Bounding H² instead of H: the Majorana–Hubbard model on a graph of six sites and six bonds

The γᵢ are Hermitian, with γᵢγⱼ + γⱼγᵢ = 2δᵢⱼ, and act on 8 states, of both fermion parities. A string is a Hermitian product such as iγ₁γ₂, and squares to 1. Enclose the lowest eigenvalue E₀ of
  (a) H = 2iγ₁γ₂ + 2iγ₂γ₃ + 2iγ₃γ₄ + 2iγ₃γ₅ + 2iγ₄γ₅ + 2iγ₅γ₆ + γ₁γ₂γ₃γ₄ + γ₁γ₂γ₃γ₅
  (b) H = −iγ₁γ₂ + iγ₂γ₃ − 2iγ₃γ₄ − 2iγ₃γ₅ − 2iγ₄γ₅ + iγ₅γ₆ + 2γ₁γ₂γ₃γ₅

Bounds are rounded outwards (lower ones down, upper ones up). Percentages come from the rounded numbers as printed.

(a) A sum Σ aP of mutually anticommuting strings squares to Σ a², so it is at least −√(Σ a²). Splitting the terms into such groups,
  2iγ₂γ₃ + 2iγ₃γ₄ + 2iγ₃γ₅ ≥ −√(4 + 4 + 4) = −2√3
  γ₁γ₂γ₃γ₅ + 2iγ₄γ₅ + 2iγ₅γ₆ ≥ −√(1 + 4 + 4) = −3
  2iγ₁γ₂ + γ₁γ₂γ₃γ₄ ≥ −3 (term by term)
and E₀ ≥ −6 − 2√3 ≥ −9.4642.

In H², only commuting pairs leave cross terms:
  2(2iγ₁γ₂)(2iγ₃γ₄) = −8γ₁γ₂γ₃γ₄
  2(2iγ₁γ₂)(2iγ₃γ₅) = −8γ₁γ₂γ₃γ₅
  2(2iγ₁γ₂)(2iγ₄γ₅) = −8γ₁γ₂γ₄γ₅
  2(2iγ₁γ₂)(2iγ₅γ₆) = −8γ₁γ₂γ₅γ₆
  2(2iγ₁γ₂)(γ₁γ₂γ₃γ₄) = −4iγ₃γ₄
  2(2iγ₁γ₂)(γ₁γ₂γ₃γ₅) = −4iγ₃γ₅
  2(2iγ₂γ₃)(2iγ₄γ₅) = −8γ₂γ₃γ₄γ₅
  2(2iγ₂γ₃)(2iγ₅γ₆) = −8γ₂γ₃γ₅γ₆
  2(2iγ₂γ₃)(γ₁γ₂γ₃γ₄) = −4iγ₁γ₄
  2(2iγ₂γ₃)(γ₁γ₂γ₃γ₅) = −4iγ₁γ₅
  2(2iγ₃γ₄)(2iγ₅γ₆) = −8γ₃γ₄γ₅γ₆
  2(2iγ₃γ₄)(γ₁γ₂γ₃γ₄) = −4iγ₁γ₂
  2(2iγ₃γ₅)(γ₁γ₂γ₃γ₅) = −4iγ₁γ₂
  2(2iγ₅γ₆)(γ₁γ₂γ₃γ₄) = 4iγ₁γ₂γ₃γ₄γ₅γ₆
So H² = 26 − 8γ₁γ₂γ₃γ₄ − 8γ₁γ₂γ₃γ₅ − 8γ₁γ₂γ₄γ₅ − 8γ₁γ₂γ₅γ₆ − 4iγ₃γ₄ − 4iγ₃γ₅ − 8γ₂γ₃γ₄γ₅ − 8γ₂γ₃γ₅γ₆ − 4iγ₁γ₄ − 4iγ₁γ₅ − 8γ₃γ₄γ₅γ₆ − 8iγ₁γ₂ + 4iγ₁γ₂γ₃γ₄γ₅γ₆.

Grouping again,
  −8iγ₁γ₂ − 4iγ₁γ₄ ≤ √(64 + 16) = 4√5
  −8γ₁γ₂γ₃γ₄ − 8γ₁γ₂γ₃γ₅ − 8γ₁γ₂γ₄γ₅ − 8γ₂γ₃γ₄γ₅ ≤ √(64 + 64 + 64 + 64) = 16
  −4iγ₁γ₅ − 8γ₂γ₃γ₅γ₆ − 8γ₃γ₄γ₅γ₆ ≤ √(16 + 64 + 64) = 12
  −4iγ₃γ₅ − 8γ₁γ₂γ₅γ₆ ≤ √(16 + 64) = 4√5
  −4iγ₃γ₄ + 4iγ₁γ₂γ₃γ₄γ₅γ₆ ≤ 8 (term by term)
Thus H² ≤ 62 + 8√5 and E₀ ≥ −8.9381.

For an upper bound, start from the state with iγ₁γ₂ = iγ₃γ₄ = iγ₅γ₆ = −1. With c = cos θ and s = sin θ, U = exp(iθG/2) has U†PU = cP + i·sPG if P anticommutes with G. Apply U in turn for
  G = iγ₄γ₅, c₁ = 15/17, s₁ = 8/17
  G = iγ₁γ₃, c₂ = 12/13, s₂ = −5/13
  G = iγ₄γ₆, c₃ = 12/13, s₃ = 5/13
Only products of the fixed strings have nonzero means in the starting state, so ⟨iγ₁γ₂⟩ = −c₂ = −12/13, ⟨iγ₂γ₃⟩ = s₂ = −5/13, ⟨iγ₃γ₄⟩ = −c₁c₂c₃ = −2160/2873, ⟨iγ₃γ₅⟩ = −s₁c₂ = −96/221, ⟨iγ₄γ₅⟩ = −c₁s₃ = −75/221, ⟨iγ₅γ₆⟩ = ⟨γ₁γ₂γ₃γ₄⟩ = −c₁c₃ = −180/221, ⟨γ₁γ₂γ₃γ₅⟩ = −s₁ = −8/17. This gives ⟨H⟩ = 2·(−12/13) + 2·(−5/13) + 2·(−2160/2873) + 2·(−96/221) + 2·(−75/221) + 2·(−180/221) − 180/221 − 8/17 ≤ −8.5805.

Hence −8.9381 ≤ E₀ ≤ −8.5805, a gap of 4.2% of the trial energy's depth below the spectrum's mean (at 0). Numerically (uncertified) E₀ ≈ −8.6002, so the lower bound has 94% of the slack.

(b) Grouping the terms,
  −iγ₁γ₂ + iγ₂γ₃ ≥ −√(1 + 1) = −√2
  −2iγ₃γ₄ − 2iγ₃γ₅ − 2iγ₄γ₅ ≥ −√(4 + 4 + 4) = −2√3
  2γ₁γ₂γ₃γ₅ + iγ₅γ₆ ≥ −√(4 + 1) = −√5
and E₀ ≥ −√2 − 2√3 − √5 ≥ −7.1144.

The cross terms are
  2(−iγ₁γ₂)(−2iγ₃γ₄) = −4γ₁γ₂γ₃γ₄
  2(−iγ₁γ₂)(−2iγ₃γ₅) = −4γ₁γ₂γ₃γ₅
  2(−iγ₁γ₂)(−2iγ₄γ₅) = −4γ₁γ₂γ₄γ₅
  2(−iγ₁γ₂)(iγ₅γ₆) = 2γ₁γ₂γ₅γ₆
  2(−iγ₁γ₂)(2γ₁γ₂γ₃γ₅) = 4iγ₃γ₅
  2(iγ₂γ₃)(−2iγ₄γ₅) = 4γ₂γ₃γ₄γ₅
  2(iγ₂γ₃)(iγ₅γ₆) = −2γ₂γ₃γ₅γ₆
  2(iγ₂γ₃)(2γ₁γ₂γ₃γ₅) = −4iγ₁γ₅
  2(−2iγ₃γ₄)(iγ₅γ₆) = 4γ₃γ₄γ₅γ₆
  2(−2iγ₃γ₅)(2γ₁γ₂γ₃γ₅) = 8iγ₁γ₂
So H² = 19 − 4γ₁γ₂γ₃γ₄ − 4γ₁γ₂γ₃γ₅ − 4γ₁γ₂γ₄γ₅ + 2γ₁γ₂γ₅γ₆ + 4iγ₃γ₅ + 4γ₂γ₃γ₄γ₅ − 2γ₂γ₃γ₅γ₆ − 4iγ₁γ₅ + 4γ₃γ₄γ₅γ₆ + 8iγ₁γ₂.

Grouping again,
  8iγ₁γ₂ − 4iγ₁γ₅ + 4γ₂γ₃γ₄γ₅ − 2γ₂γ₃γ₅γ₆ ≤ √(64 + 16 + 16 + 4) = 10
  −4γ₁γ₂γ₃γ₄ + 4iγ₃γ₅ − 4γ₁γ₂γ₄γ₅ ≤ √(16 + 16 + 16) = 4√3
  −4γ₁γ₂γ₃γ₅ + 2γ₁γ₂γ₅γ₆ ≤ √(16 + 4) = 2√5
  4γ₃γ₄γ₅γ₆ ≤ 4
Thus H² ≤ 33 + 4√3 + 2√5 and E₀ ≥ −6.6634.

For an upper bound, start from the state with iγ₁γ₂ = iγ₃γ₄ = 1, iγ₅γ₆ = −1. Apply U in turn for
  G = iγ₄γ₅, c₁ = 3/5, s₁ = 4/5
  G = iγ₃γ₅, c₂ = 4/5, s₂ = −3/5
  G = iγ₁γ₃, c₃ = 24/25, s₃ = 7/25
Then ⟨iγ₁γ₂⟩ = c₃ = 24/25, ⟨iγ₂γ₃⟩ = −s₃ = −7/25, ⟨iγ₃γ₄⟩ = c₁c₂c₃ = 288/625, ⟨iγ₃γ₅⟩ = s₁c₃ = 96/125, ⟨iγ₄γ₅⟩ = −c₁s₂ = 9/25, ⟨iγ₅γ₆⟩ = −c₁c₂ = −12/25, ⟨γ₁γ₂γ₃γ₅⟩ = −s₁ = −4/5. This gives ⟨H⟩ = −24/25 − 7/25 − 2·(288/625) − 2·(96/125) − 2·(9/25) − 12/25 + 2·(−4/5) = −6.4976.

Hence −6.6634 ≤ E₀ ≤ −6.4976, a gap of 2.6% of the trial energy's depth below the spectrum's mean (at 0). Numerically E₀ ≈ −6.5345, so the lower bound has 78% of the slack.